Anharmonic zero-point energy of difluorostibine

In dimensionless normal coordinates q ∈ ℝ⁶, without rotational and Coriolis terms, model difluorostibine (SMILES [F][SbH][F]) by H = Σωᵢ(pᵢ² + qᵢ²)/2 + V₃ + V₄ + Σqᵢ⁶, with pᵢ = −i∂ᵢ. In cm⁻¹, ω₁ = 1888 (Sb–H stretch), ω₂ = 680 (bend), ω₃ = 648 (bend), ω₄ = 620 (Sb–F stretch), ω₅ = 605 (Sb–F stretch) and ω₆ = 201 (bend), and

V₃ = −173q₁³ − 25q₁²q₂ + 118q₁q₂² − 32q₁q₂q₄ + 137q₁q₃² − 45q₁q₃q₅ − 10q₂³ − 41q₂q₃² − 21q₂q₃q₅ + 15q₃²q₆ − 22q₄³ − 66q₄q₅² − 5.1q₆³,
V₄ = 21q₁⁴ − 58q₁²q₂² − 64q₁²q₃² + 18q₁²q₃q₅ − 1.3q₁²q₅² − 0.46q₁²q₆² + 4.5q₂⁴ + 15q₂²q₃² + 0.54q₂²q₅² − 0.7q₂²q₆² + 6q₃⁴ − 0.53q₃²q₄² + 0.77q₃²q₅² − 0.54q₃²q₆² + 0.82q₄⁴ + 6.2q₄²q₅² − 1.7q₄²q₆² + 1.1q₅⁴ − 2.4q₅²q₆².

These are the leading terms, rounded, of a fit to B3LYP/def2-TZVPP gradients, and the sextic wall is added by hand. Bound the lowest eigenvalue E. All claims are about this model, not about experiment.

Bounds, including any figure marked "at least", are rounded outwards (lower ones down, upper ones up), and the threshold for t is rounded up. Widths and percentages come from the printed numbers.

The wall is needed. Without it, the potential along q = t(1, 1, 0, 0, 0, 0) is 1284t² − 90t³ − 32.5t⁴, negative beyond t = 5.06, so a wave packet moved out there has arbitrarily low energy.

The harmonic ground state has energy 2321, plus ¾(21 + 4.5 + 6 + 0.82 + 1.1) + ¼(−58 − 64 − 1.3 − 0.46 + 15 + 0.54 − 0.7 − 0.53 + 0.77 − 0.54 + 6.2 − 1.7 − 2.4) = −1.715 from V₄ and 11.25 from the wall. So E ≤ 2330.535. At second order, V₃'s mean slopes lower this by 132²/3776 + 48²/1360 + 66²/1240 + 0.15²/402 = 9.82, and its three-quantum states by 7.80 (3.96 from q₁³). The result, 2312.92, is no bound.

For polynomials Wᵢ(q), ‖(∂ᵢ + Wᵢ)ψ‖² ≥ 0 says that pᵢ² ≥ ∂ᵢWᵢ − Wᵢ². So E ≥ L if the potential plus Σωᵢ(∂ᵢWᵢ − Wᵢ²)/2 − L is a sum of squares. A semidefinite program finds W and Gram matrices of sizes 50 and 34, which are then made exact and checked. The slack is the distance from L to the best upper bound, 2312.93, relative to the 17.6 by which the harmonic state lies above that.

terms in Wᵢ | coefficients | L | slack | time
linear | 24 | 1571.8 | 4210% | 1.5 s
linear, and qᵢ², qᵢ³ | 34 | 2054.2 | 1470% | 1.0 s
any quadratic (without qᵢ³) | 92 | 1956.2 | 2030% | 1.1 s
cubic in qᵢ and one other mode | 132 | 2285.8 | 154% | 1.2 s
any cubic | 268 | 2307.2 | 33% | 3.5 s

Ritz's method gives E ≤ 2320.66 with up to 2 quanta (28 states), 2313.04 with up to 4 quanta (210 states), 2312.95 with up to 6 quanta (924 states) and 2312.93 with up to 10 quanta (8008 states).

The last certificate's largest terms are

W₁ ≈ 0.991q₁ − 0.091q₁² − 0.058 + 0.035q₃²
W₂ ≈ 1.002q₂ + 0.086q₁q₂ − 0.052 − 0.042q₁²q₂
W₃ ≈ 0.993q₃ + 0.11q₁q₃ − 0.045q₂q₃ − 0.044q₁²q₃
W₄ ≈ 1.003q₄ − 0.067 − 0.036q₅² − 0.034q₄²
W₅ ≈ 1.003q₅ − 0.07q₄q₅ − 0.019q₂q₃ − 0.015q₁q₃
W₆ ≈ 1.008q₆ − 0.024q₆² + 0.014q₆³ + 0.013q₃²

To first order, −173q₁³ calls for 3·(−173)/5664 = −0.092 as the coefficient of q₁² in W₁; the optimum has −0.091. The dual program is a relaxation: it minimizes the energy over moments of q that obey just these inequalities. The next table gives the fall in L when one Wᵢ alone is kept linear, and uncertified moments for linear W / cubic W / the best Ritz state.

mode | loss | ⟨q⟩ | ⟨q²⟩ | ⟨q⁴⟩
1 (1888) | 210 | −0.091 / 0.071 / 0.069 | 0.883 / 0.526 / 0.521 | 13.47 / 0.80 / 0.83
2 (680) | 5.2 | 0.116 / 0.072 / 0.070 | 0.864 / 0.508 / 0.504 | 13.13 / 0.79 / 0.76
3 (648) | 3.8 | 0 | 0.974 / 0.503 / 0.500 | 15.78 / 0.78 / 0.74
4 (620) | 11 | 0.036 / 0.103 / 0.101 | 0.548 / 0.510 / 0.505 | 2.69 / 0.78 / 0.76
5 (605) | 1.4 | 0 | 0.678 / 0.499 / 0.495 | 3.70 / 0.74 / 0.73
6 (201) | 2.4 | −0.037 / −0.0003 / −0.002 | 0.522 / 0.492 / 0.485 | 1.65 / 0.73 / 0.69

Of the first row's slack, the second row (one-mode terms) removes 65%, and the fourth (those and pairs of modes) 96%. For this model of difluorostibine, 2307.2 ≤ E ≤ 2312.93, a width of 0.25% of E. The harmonic value 2321 is too high by at least 8.0, and the second-order one is not excluded. With the wall raised from 1, the same methods give [2321, 2334] (width 13) at 3 and [2362, 2392] (width 30) at 10.

Gaps and ratios use the printed bounds unless stated. Intermediate decimals and uncertified values are each rounded from full precision, but the second-order result uses the printed terms. The final lower bound is the row 'any cubic', and needs its whole certificate, not just the terms printed.